Extinction rate of a population with dormancy

Each site of an infinite chain is empty (0) or holds a particle (active, A, or dormant, D). Strings of adjacent sites change as follows:
A → 0 at rate 1
A → D at rate 2
D → A at rate 0.75
A0 → AA and 0A → AA at rate 0.25 each
AA → AD and AA → DA at rate 0.25 each
Bound the gap α above the empty state: the supremum of the rates at which the mean particle number decays exponentially from every finite start.

Bounds are rounded outwards (lower ones down, upper ones up). Percentages come from the printed bounds.

Let [w] count the occurrences of a pattern w, with * for any site, and let a prime denote the expected rate of change. Empty sites can be eliminated, as in [A0] = [A] − [AA] − [AD]. Then
[A]′ = −2.5[A] + 0.75[D] − [AA] − 0.25[AD] − 0.25[DA]
[D]′ = 2[A] − 0.75[D] + 0.5[AA]
[AA]′ = 0.5[A] − 7[AA] + 0.5[AD] + 0.5[DA] + 0.5[A*A] − [AAA] − 0.5[ADA]
[AD]′ = 2.25[AA] − 3.75[AD] + 0.75[DD] + 0.25[A*D] + 0.25[AAA] − 0.5[AAD] − 0.25[ADD]
[DA]′ = 2.25[AA] − 3.75[DA] + 0.75[DD] + 0.25[AAA] + 0.25[D*A] − 0.5[DAA] − 0.25[DDA]
[DD]′ = 2[AD] + 2[DA] − 1.5[DD] + 0.25[AAD] + 0.25[DAA]

Lower bounds. These equations need not close. It is enough to find a combination F, at least a multiple of the particle number, with F′ ≤ −γF in every finite configuration; then α ≥ γ.
- F = 17[A] + 20[D] has F′ = −2.5[A] − 2.25[D] − 7[AA] − 4.25[AD] − 4.25[DA]. On the configurations A, D, AA, AD, DA, DD, −F′/F is 0.15, 0.11, 0.35, 0.24, 0.24, 0.11. In general −F′ − 0.11F = 0.63[A] + 0.05[D] + 7[AA] + 4.25[AD] + 4.25[DA] ≥ 0, so α ≥ 0.11.
- F = 81[A] + 100[D] − 18[AA] − 21[AD] − 21[DA] − 23[DD] = 62[A] + 77[D] + 19[0A] + 21[0D] + [AA] + 2[D0] has F′ = −11.5[A] − 14.25[D] + 0.5[AA] + 3.5[AD] + 3.5[DA] + 3[DD] − 9[A*A] − 5.25[A*D] + 7.5[AAA] + 4.75[AAD] + 9[ADA] + 5.25[ADD] − 5.25[D*A] + 4.75[DAA] + 5.25[DDA]. On the configurations A, D, AA, AD, DA, DD, −F′/F is 0.14, 0.14, 0.16, 0.14, 0.14, 0.14. In general −F′ − 0.13F = 0.68[D] + 0.27[0A] + 0.57[0D] + 3.51[AA] + 0.56[DD] + 0.7[0A0] + 0.5[0AD] + 9[A0A] + 5.25[A0D] + 0.8[AAA] + 0.3[AAD] + 5.25[D0A] + 0.2[DA0] ≥ 0, so α ≥ 0.13.

Upper bounds. Ending the process once its particles span more than 2 sites only speeds the decay. The shapes A, D, AA, AD, DA, DD then have the generator G = [[−3.5,2,0.5,0,0,0], [0.75,−0.75,0,0,0,0], [2,0,−7,2.25,2.25,0], [0,1,0.75,−4,0,2], [0,1,0.75,0,−4,2], [0,0,0,0.75,0.75,−1.5]]. The vector f = (14, 19, 18, 21, 21, 24) has −Gf = (2, 3.75, 3.5, 3.5, 3.5, 4.5) ≤ 0.198f, so α ≤ 0.198. Widths 1, 2, 3, 5, 7 with f optimized give 0.284, 0.188, 0.159, 0.1454, 0.14385 (the last in 2 s).

An F with F′ ≥ −γF likewise gives α ≤ γ. Linear programs over the patterns up to each length, verified in integers, give:
length | α ≥ | α ≤ | seconds
1 | 0.119 | 0.212 | 0.2
2 | 0.1428 | 0.159 | 0.2
3 | 0.14357 | 0.1482 | 0.3
4 | 0.14363 | 0.1451 | 0.7
5 | 0.14364 | 0.14412 | 8

So 0.14364 ≤ α ≤ 0.14385, a width of 0.15% of the upper bound. Counts of single sites reach 83% of the upper bound.